Stacking of close-packed layers, with V₂, V₃, V₄ and V₅

An infinite stack of close-packed layers has each layer in position A, B or C, unlike the one below. Let δₖ be 1 if layers i − k and i have the same position, and 0 otherwise. The energy is the sum over i of w = V₂δ₂ + V₃δ₃ + V₄δ₄ + V₅δ₅. Bound the least energy per layer, E₀, over all sequences, for (V₂, V₃, V₄, V₅) = (−6, 1, 5, 1), (−5, 1, 4, −2) and (−2, 1, 5, 5).

Call a layer h if its two neighbours have the same position, and c otherwise. Then δ₂ = 1 after h, δ₃ = 1 after cc, δ₄ = 1 after chc, hch or hhh and δ₅ = 1 after ccch, cchh, chhc, hccc or hhcc. A sequence is a walk v → v′ on 8 states, the last three symbols, and w(x) is the cost of appending x. For any function u, u(v′) − u(v) telescopes, so E₀ ≥ min [w + u(v′) − u(v)] over all steps. Any cycle's mean cost is an upper bound, and the best u reaches the minimum mean cycle.

For (−6, 1, 5, 1), no step is cheaper than appending h to hcc, so E₀ ≥ −6. Howard's policy iteration chooses one step p from each state, at first the cheapest. It keeps the best cycle, reroutes the states that miss it, and solves u(v) = w − (cycle mean) + u(v′) along p. The next round takes the steps of least w + u(v′). The table gives each round's p, after rerouting, and its u.

v | w(c) | w(h) | p₁ | u₁ | p₂ | u₂
ccc | 1 | −5 | h | −8 | h | −3
cch | 5 | −5 | h | −4 | h | 0
chc | 1 | −1 | h | −5 | c | −1
chh | 1 | −1 | h | 0 | c | 3
hcc | 2 | −6 | h | −9 | h | −4
hch | 5 | −6 | h | −5 | h | −1
hhc | 2 | −1 | h | −5 | c | 0
hhh | 0 | −1 | h | 0 | c | 2

Gaps are relative to the full range of the energy per layer, from the minimum to the maximum mean cycle, 4.
Round 1: repeating (h) = 2H gives E₀ ≤ −1. The worst step, hhh → hhc, gives E₀ ≥ −5, a gap of 100%.
Round 2: repeating (hcch) = 12R gives E₀ ≤ −2. Take u = u₂. Then no excess Δ = w + u(v′) − u(v) + 2 is negative:

v | u | Δ(c) | Δ(h)
ccc | −3 | 3 | 0
cch | 0 | 6 | 0
chc | −1 | 0 | 1
chh | 3 | 0 | 0
hcc | −4 | 5 | 0
hch | −1 | 7 | 0
hhc | 0 | 0 | 0
hhh | 2 | 0 | 1

Δ vanishes along chh → hhc → hch → chh, which repeats (chh), the polytype 9R with layers ABCBCACAB, so E₀ = (2V₂ + V₄ + V₅)/3 = −2. Other cycles, such as (cchh) = 12R and (chhh) = 8H, have no excess either. In all, 8 steps on 6 states lie on such cycles. The largest eigenvalue of their adjacency matrix is the root 1.4253 of x⁵ − x² − 2x − 1, whose logarithm, 0.354, is the residual entropy per layer. Now vary V₅ alone. As E₀ is concave, certificates at the crossings and limits (not shown) prove the whole table.

a ground state | E₀ | range
(ccchh) = 5H | V₅ − 2 | V₅ ≤ −3
(cchh) = 12R | (3V₅ − 11)/4 | −3 ≤ V₅ ≤ 1
(chhh) = 8H | −2 | V₅ ≥ 1

For (−5, 1, 4, −2), no step is cheaper than appending h to ccc, so E₀ ≥ −5 − 2 = −7.

v | w(c) | w(h) | p₁ | u₁ | p₂ | u₂
ccc | 1 | −7 | h | −13/4 | h | −13/4
cch | 4 | −7 | h | 0 | h | 0
chc | 1 | −1 | h | 19/4 | c | 7/2
chh | −2 | −1 | c | 13/4 | c | 13/4
hcc | −1 | −5 | h | −5/4 | h | −5/4
hch | 4 | −5 | h | 2 | h | 2
hhc | −1 | −1 | c | 3/2 | c | 3/2
hhh | 0 | −1 | c | 21/4 | c | 21/4

Gaps are relative to the full range, 21/4.
Round 1: repeating (hcch) = 12R gives E₀ ≤ −15/4. The worst step, chc → hcc, gives E₀ ≥ 1 − 5/4 − 19/4 = −5, a gap of 24%.
Round 2: repeating (hcch) = 12R gives E₀ ≤ −15/4. Take u = u₂. Then no excess Δ = w + u(v′) − u(v) + 15/4 is negative:

v | u | Δ(c) | Δ(h)
ccc | −13/4 | 19/4 | 0
cch | 0 | 45/4 | 0
chc | 7/2 | 0 | 5/4
chh | 13/4 | 0 | 19/4
hcc | −5/4 | 3/4 | 0
hch | 2 | 37/4 | 0
hhc | 3/2 | 0 | 13/4
hhh | 21/4 | 0 | 11/4

Δ vanishes along chh → hhc → hcc → cch → chh, which repeats (cchh), the polytype 12R with layers ABCACABCBCAB, so E₀ = (2V₂ + V₃ + 3V₅)/4 = −15/4. No other cycle ties. A cheapest fault, …(cchh) ccchh (cchh)…, pays 3/4 on hcc → ccc. Now vary V₅ alone.

a ground state | E₀ | range
(ccchh) = 5H | (5V₅ − 8)/5 | V₅ ≤ −13/5
(cchh) = 12R | (3V₅ − 9)/4 | −13/5 ≤ V₅ ≤ 3/5
(chh) = 9R | (V₅ − 6)/3 | 3/5 ≤ V₅ ≤ 3/4
(chhh) = 8H | −7/4 | V₅ ≥ 3/4

For (−2, 1, 5, 5), no step is cheaper than appending h to hcc, so E₀ ≥ −2.

v | w(c) | w(h) | p₁ | u₁ | p₂ | u₂ | p₃ | u₃
ccc | 1 | 3 | c | 0 | c | 0 | c | 0
cch | 5 | 3 | c | 9 | c | 9 | c | 9
chc | 1 | 3 | c | 5 | c | 5 | c | 5
chh | 5 | 3 | h | 12 | h | 11 | h | 11
hcc | 6 | −2 | c | 5 | c | 5 | c | 5
hch | 5 | −2 | c | 9 | c | 9 | h | 8
hhc | 6 | 3 | h | 11 | c | 10 | c | 10
hhh | 0 | 3 | c | 10 | c | 9 | c | 9

Gaps are relative to the full range, 18/5.
Round 1: repeating (c) = 3C gives E₀ ≤ 1. The worst step, hhc → hcc, gives E₀ ≥ 6 + 5 − 11 = 0, a gap of 28%.
Round 2: repeating (c) = 3C gives E₀ ≤ 1. The worst step, hch → chh, gives E₀ ≥ −2 + 11 − 9 = 0, a gap of 28%.
Round 3: repeating (c) = 3C gives E₀ ≤ 1. Take u = u₃. Then no excess Δ = w + u(v′) − u(v) − 1 is negative:

v | u | Δ(c) | Δ(h)
ccc | 0 | 0 | 11
cch | 9 | 0 | 4
chc | 5 | 0 | 5
chh | 11 | 3 | 0
hcc | 5 | 0 | 1
hch | 8 | 1 | 0
hhc | 10 | 0 | 0
hhh | 9 | 0 | 2

Δ vanishes along ccc → ccc, which repeats (c), the polytype 3C with layers ABC, so E₀ = V₃ = 1. The only other such cycle, (chhh) = 8H, shares no state with it, so there is no residual entropy. Now vary V₅ alone.

a ground state | E₀ | range
(ccchh) = 5H | (5V₅ − 2)/5 | V₅ ≤ −7/5
(cchh) = 12R | (3V₅ − 3)/4 | −7/5 ≤ V₅ ≤ 15/7
(cchhh) = 10H | 2V₅/5 | 15/7 ≤ V₅ ≤ 5/2
(c) = 3C | 1 | V₅ ≥ 5/2